Glauber dynamics of the Ising ferromagnet in a field on the dice lattice

Every site of the dice lattice (each hub site has 6 neighbours; each rim site has 3 neighbours) has a spin + or −. A configuration's weight has a factor 3/2 per bond with equal spins and 3 per +. At rate 1 each site is redrawn given the rest. Bound the generator's least nonzero decay rate Δ, for all large periodic systems whose sides are multiples of 6 cells.

All bounds and ranges are rounded outwards (lower limits down, upper ones up). The percentage width comes from the printed bounds.

Dobrushin's bound. A one-site difference between two coupled copies heals at rate 1. It spreads to a neighbour no faster than its influence, the total variation by which it changes that neighbour's law. So Δ ≥ 1 − Σ influence. Throughout, outside neighbours are treated as independent, even if shared or adjacent, which only adds cases. A site's law, as one neighbour (the partner) changes, with one row for each value of its odds:
other neighbours | odds +:− without the partner | P(+) if the partner is +, − | influence (decimals rounded up)
hub site:
+++++ | 729:32 | 2187/2251, 243/259 | 0.0334
++++− | 81:8 | 243/259, 27/31 | 540/8029
+++−− | 9:2 | 27/31, 3/4 | 15/124
++−−− | 2:1 | 3/4, 4/7 | 5/28
+−−−− | 8:9 | 4/7, 16/43 | 60/301
−−−−− | 32:81 | 16/43, 64/307 | 0.1637
rim site:
++ | 27:4 | 81/89, 9/11 | 90/979
+− | 3:1 | 9/11, 2/3 | 5/33
−− | 4:3 | 2/3, 8/17 | 10/51
Here weighting hub and rim sites 7:5 multiplies each term by the neighbour's weight over the site's, and 1 − max((30/7)·10/51, (21/5)·60/301) gives Δ ≥ 19/119.

Pairs. Minus the generator is a sum H of projectors hₓ = 1 − (conditional average over site x), which commute unless adjacent, so H² ≥ H + Σ{h,h′} over bonds. Also {h,h′} ≥ −c(th + h′/t) for any t > 0, with c the two sites' maximal correlation given the rest. The largest distinct values:
their odds without each other | joint weights | c²
2:1, 3:1 | [[18,4], [6,3]] | 30²/(22·9·24·7) = 25/924
2:1, 4:3 | [[24,12], [8,9]] | 120²/(36·17·32·21) = 25/714
8:9, 3:1 | [[72,16], [54,27]] | 1080²/(88·81·126·43) = 0.0302
8:9, 4:3 | [[32,16], [24,27]] | 480²/(48·51·56·43) = 0.0391
32:81, 3:1 | [[288,64], [486,243]] | 38880²/(352·729·774·307) = 0.0248
32:81, 4:3 | [[128,64], [216,243]] | 17280²/(192·459·344·307) = 0.0321
So c ≤ 0.1978. Then weighting hub and rim sites 17:12 multiplies each term by the neighbour's weight over the site's, and 1 − max((72/17)·0.1978, (17/4)·0.1978) gives Δ ≥ 0.159.

The coefficient of h may depend on the other sites, which h leaves alone. An exact check shows {h,h′} + ah + a′h′ ≥ 0 with these a, listed by the site's odds without its partner, for partner +, −:
hub site: 729:32 → 0.1, −0.04; 81:8 → 0.13, −0.04; 9:2 → 0.17, −0.02; 2:1 → 0.21, 0.01; 8:9 → 0.27, 0.05; 32:81 → 0.34, 0.1
rim site: 27:4 → 0.19, 0.02; 3:1 → 0.28, 0.07; 4:3 → 0.42, 0.19
Over its bonds, a site's a add up, for example, to −0.04 + 5·0.13 = 0.61 amid +++++− (hub); −2·0.04 + 4·0.17 = 0.6 amid ++++−− (hub); −3·0.02 + 3·0.21 = 0.57 amid +++−−− (hub); 4·0.01 + 2·0.27 = 0.58 amid ++−−−− (hub); 0.02 + 2·0.28 = 0.58 amid ++− (rim); 2·0.07 + 0.42 = 0.56 amid +−− (rim); 3·0.19 = 0.57 amid −−− (rim). The largest possible sum is 0.61, so Δ ≥ 0.39.

Clusters. A semidefinite program shares the products in H² among the bonds and the connected sets of k sites, so that each set's Σb{h,h′} + Σah is ≥ 0 for every boundary. Then Δ ≥ 1 − Σa, summed over the sets that contain a site.
k | shapes | boundary cases | Δ ≥ (each a constant) | Δ ≥ (each a depends on the neighbours) | unknowns in the latter | seconds
2 | 1 | 18 | 0.161 | 0.441 | 18 | 0.03
3 | 2 | 90 | 0.209 | 0.503 | 61 | 0.2
4 | 4 | 339 | 0.272 | 0.568 | 136 | 3
Without the positive products of non-neighbours, k = 4 gives 0.474.

Upper bound. Δ ≤ ⟨H²⟩/⟨H⟩ for any test function. Take Σεₓuₓ, with u = 1, −1 on +, − and ε of one sign, of size 2:1 on hub and rim sites. With dₓ = hₓuₓ, the ratio is 1 + 2Σ_bonds Re(ε*ε′)⟨dd′⟩/Σ_sites |ε|²⟨d²⟩. Each average lies between its extremes over all boundary conditions of a surrounding patch:
patch | ⟨d²⟩ hub | ⟨d²⟩ rim | ⟨dd′⟩ | Δ ≤
9 sites (0.01 s) | 0.194 to 0.458 | 0.361 to 0.596 | −0.0708 to −0.0188 | 0.851
14 sites (0.03 s) | 0.2 to 0.315 | 0.367 to 0.474 | −0.0438 to −0.0194 | 0.790
20 sites (0.7 s) | 0.201 to 0.246 | 0.371 to 0.404 | −0.0293 to −0.02 | 0.733
Per cell, the last is 1 + (−24·0.02)/(4·0.246 + 2·0.404). So 0.568 ≤ Δ ≤ 0.733, a width of 23% of the upper bound.